Consistent marginals for the spin-1 Ising chain with a field along z and off-diagonal exchange

Each site n ∈ ℤ has a spin Sₙ of length 1 (ħ = 1), and

H = Σₙ [SˣₙSˣₙ₊₁ − Sᶻₙ + SᶻₙSˣₙ₊₁ + SˣₙSᶻₙ₊₁].

Bound the ground-state energy per site, e, by requiring a cluster's density matrix to look translation invariant.

Gaps and percentages come from the printed, rounded numbers, unless stated otherwise.

On S₁S₂S₃, sharing each term equally among its copies gives

K = (1/2) (Sˣ₁Sˣ₂ + Sˣ₂Sˣ₃ + Sᶻ₁Sˣ₂ + Sˣ₁Sᶻ₂ + Sᶻ₂Sˣ₃ + Sˣ₂Sᶻ₃) − (1/3) (Sᶻ₁ + Sᶻ₂ + Sᶻ₃),

whose translates add up to H. The lowest of the 27 levels of K is −2.0150. So e ≥ −2.015 (bounds are verified and rounded outwards). Averaged over translations, the true state has the same reduced density matrix (marginal) on S₁S₂ and S₂S₃, and minimizing ⟨K⟩ under that condition raises the bound to −1.891. To see what matters, each row below requires one more operator to have the same mean on all its copies in the cluster. Each was picked for its gain and simplicity, from up to 13 tried at that step.

operator | copies' means in the previous optimal density matrix | e ≥ | part of the full gain so far | lost if only this row is dropped (from unrounded values)
Sᶻₙ | 0.84, −0.05, 0.84 | −1.902 | 91% | 17%
Sˣₙ | −0.34, −0.22, −0.34 | −1.898 | 94% | 6%
Sᶻₙ(Sᶻₙ₊₁)² | 0.345, 0.374 | −1.896 | 96% | 1%
(Sˣₙ)² | 0.805, 0.779, 0.812 | −1.894 | 98% | 2%
SˣₙSᶻₙ₊₁ | −0.471, −0.495 | −1.893 | 98% | 0.9%

The multipliers of these conditions add terms that cancel between translates. Rounded, they give the certificate

K′ = 0.5 Sˣ₁Sˣ₂ + 0.5 Sˣ₂Sˣ₃ − 0.1 Sᶻ₁ − 0.8 Sᶻ₂ − 0.1 Sᶻ₃ + 0.5 (Sᶻ₁Sˣ₂ + Sˣ₁Sᶻ₂) + 0.5 (Sᶻ₂Sˣ₃ + Sˣ₂Sᶻ₃) − 0.04 Sˣ₁ + 0.12 Sˣ₂ − 0.08 Sˣ₃ − 0.14 Sᶻ₁(Sᶻ₂)² + 0.14 Sᶻ₂(Sᶻ₃)² + 0.06 (Sˣ₁)² − 0.26 (Sˣ₂)² + 0.2 (Sˣ₃)² + 0.1 Sˣ₁Sᶻ₂ − 0.1 Sˣ₂Sᶻ₃.

The lowest of the 27 levels of K′ is −1.8926. So e ≥ −1.893. The full −1.891 uses all the conditions, in a separate certificate.

Matrix-product states of bond dimension χ give e ≤ −1.841 (χ = 2) and −1.842 (χ = 4 to 32). The best product state found has −1.8042, so the correlation energy is about 0.0378. The table's three lower bounds impose no condition, equal means for the terms of H, and equal marginals. The gap from the third to −1.842 is given relative to the correlation energy.

cluster | states | no condition | terms of H | marginals | gap | time
S₁S₂ | 9 | −2.015 | −2.015 | −2.015 | 458% | 0.3 s
S₁S₂S₃ | 27 | −2.015 | −1.902 | −1.891 | 130% | 0.01 s
S₁…S₄ | 81 | −1.892 | −1.868 | −1.864 | 58% | 0.08 s

Hence −1.864 ≤ e ≤ −1.842. The lower bound comes from the marginals on S₁…S₄, by a separate certificate that is not printed. On S₁…S₄, operators outside H close 15% of the gap left at −1.868.

uncertified mean | optimum on 3 spins | on 4 | trial state
SˣₙSˣₙ₊₁ | −0.418 | −0.445 | −0.506
Sᶻₙ | 0.510 | 0.484 | 0.429
SᶻₙSˣₙ₊₁ + SˣₙSᶻₙ₊₁ | −0.963 | −0.935 | −0.908
Sˣₙ | −0.278 | −0.264 | −0.236
Sᶻₙ(Sᶻₙ₊₁)² | 0.353 | 0.318 | 0.251
(Sˣₙ)² | 0.793 | 0.799 | 0.814
SˣₙSᶻₙ₊₁ | −0.481 | −0.467 | −0.454

The optimum has entropy under 0.01 bits on S₁S₂S₃ but 0.97 on S₁S₂, a drop that no translation-invariant state can have. On S₁…S₄ the drop is 1.0 bits.

With coefficient g on O = SᶻₙSˣₙ₊₁ + SˣₙSᶻₙ₊₁, equal marginals within S₁…S₄ and freshly optimized trial states with χ ≤ 16 give:

g | e ≥ | e ≤ | product state | gap | ⟨O⟩ at the optimum | in the trial state
0.25 | −1.3129 | −1.3059 | −1.2981 | 90% | −0.397 | −0.388
0.5 | −1.450 | −1.439 | −1.425 | 79% | −0.674 | −0.658
1 | −1.864 | −1.842 | −1.8042 | 58% | −0.935 | −0.908
1.5 | −2.359 | −2.322 | −2.250 | 51% | −1.032 | −0.999
2 | −2.887 | −2.833 | −2.720 | 48% | −1.077 | −1.040